An exciton in a spherical nanocrystal

An electron (1) and a hole (2) have the mass ratio m₂/m₁ = 1.5. In excitonic units, without image forces, H = −0.3∇₁² − 0.2∇₂² − 1/r₁₂, in the continuum ball r < 1, with ψ = 0 at its wall. Enclose E, the lowest L = 0 level.

Bounds are rounded outwards (lower ones, floors and orbital energies down, and upper ones and Ritz values up). Gaps and differences come from the printed numbers.

With T₁ and T₂ the kinetic terms, 0.3T₁ + 0.1T₂ − 1/r₁₂ is hydrogen-like with 1/μ = 0.22, so it's at least −μ/2 ≥ −2.28. The rest, with 0.7T₁ and 0.9T₂, has independent particles. Their orbitals, bounded by local energies and named as in hydrogen, put floors under the first levels. The last column is an estimate from above, from the largest basis below.
level | orbitals | their energies | floor | Ritz value
1 | 1s 1s | 2.07, 1.77 | 1.56 | 2.99
2 | 2p 2p | 4.24, 3.63 | 5.59 | 8.08
3 | 1s 2s | 2.07, 7.10 | 6.89 | 9.00
4 | 2s 1s | 8.29, 1.77 | 7.78 | 11.98
5 | 3d 3d | 6.97, 5.97 | 10.66 | 14.69
Given a floor ρ under level 2, Temple's inequality is E ≥ ⟨H⟩ − variance/(ρ − ⟨H⟩) for ⟨H⟩ < ρ. Lehmann's method optimizes it, and can use any later floor that exceeds the previous level's Ritz value, as at level 2.

Let x₁, x₂ and x₁₂ be the distances in units of the radius. Trial functions are (1 − x₁)(1 − x₂) times a polynomial Q in them.
Q = 1 has, in the unit ball, ⟨−½∇₁²⟩ = 5, ⟨−½∇₂²⟩ = 5 and ⟨1/x₁₂⟩ = 25/14. In H these count 0.6, 0.4 and −1 times. So ⟨H⟩ ≈ 3.000 + 2.000 − 1.786, and E ≤ 3.22. With variance 4.347, Temple subtracts 4.347/2.376: E ≥ 1.38, which is weaker than level 1's floor.
Q = 5 + x₁ + x₂ − 3x₁₂ has ⟨−½∇₁²⟩ = 37290/7237, ⟨−½∇₂²⟩ = 37290/7237 and ⟨1/x₁₂⟩ = 15330/7237. So ⟨H⟩ ≈ 3.092 + 2.061 − 2.118, and E ≤ 3.04. With variance 1.603, Temple subtracts 1.603/2.555: E ≥ 2.40.
Q = −21 − 23x₁ − 20x₂ + 24x₁₂ + 14x₁² + 6x₁x₂ + 16x₂² + 3x₁x₁₂ − 9x₁₂² has ⟨−½∇₁²⟩ ≈ 5.10604, ⟨−½∇₂²⟩ ≈ 5.14880 and ⟨1/x₁₂⟩ ≈ 2.13508. So ⟨H⟩ ≈ 3.064 + 2.060 − 2.135, and E ≤ 2.99. With variance 0.1425, Temple subtracts 0.1425/2.601: E ≥ 2.93.

All Q up to a given degree, with gaps relative to ⟨1/r₁₂⟩ ≈ 2.14:
degree | functions | level whose floor is used | Lehmann lower | Ritz upper | relative gap | seconds, given the integrals
0 | 1 | 2 | 1.3 | 3.22 | 0.90 | 0.006
1 | 4 | 2 | 2.56 | 3.034 | 0.22 | 0.007
2 | 10 | 2 | 2.954 | 2.9877 | 0.016 | 0.007
3 | 20 | 2 | 2.9805 | 2.98566 | 0.0024 | 0.006
4 | 35 | 2 | 2.98492 | 2.985483 | 2.6e-4 | 0.01
5 | 56 | 2 | 2.98536 | 2.9854699 | 5.1e-5 | 0.009
7 | 120 | 2 | 2.985455 | 2.9854680 | 6.1e-6 | 0.02
9 | 220 | 2 | 2.9854656 | 2.9854679 | 1.1e-6 | 0.04
The first of these printed bounds to beat the floor 1.56 is at degree 1.

At degree 5, keeping only some powers of x₁₂, with the best Ritz value standing for E:
powers | functions | Lehmann | Ritz | E − Lehmann | Ritz − E
0 only | 21 | 2.49 | 3.11 | 0.50 | 0.12
0, 2, 4 | 34 | 2.55 | 3.007 | 0.44 | 0.022
0, 1 | 36 | 2.88 | 2.9938 | 0.11 | 0.0083

The best function's kinetic energies are 3.066 and 2.057 (uncertified). First-order theory gives π²/2 − 1.78607 ≈ 3.149, which misses a correlation energy of 0.16. As the radius varies:
radius | lower | upper
0.6 | 10.5773 | 10.5774
0.8 | 5.3196 | 5.3197
1 | 2.9854 | 2.9855
1.2 | 1.7702 | 1.7703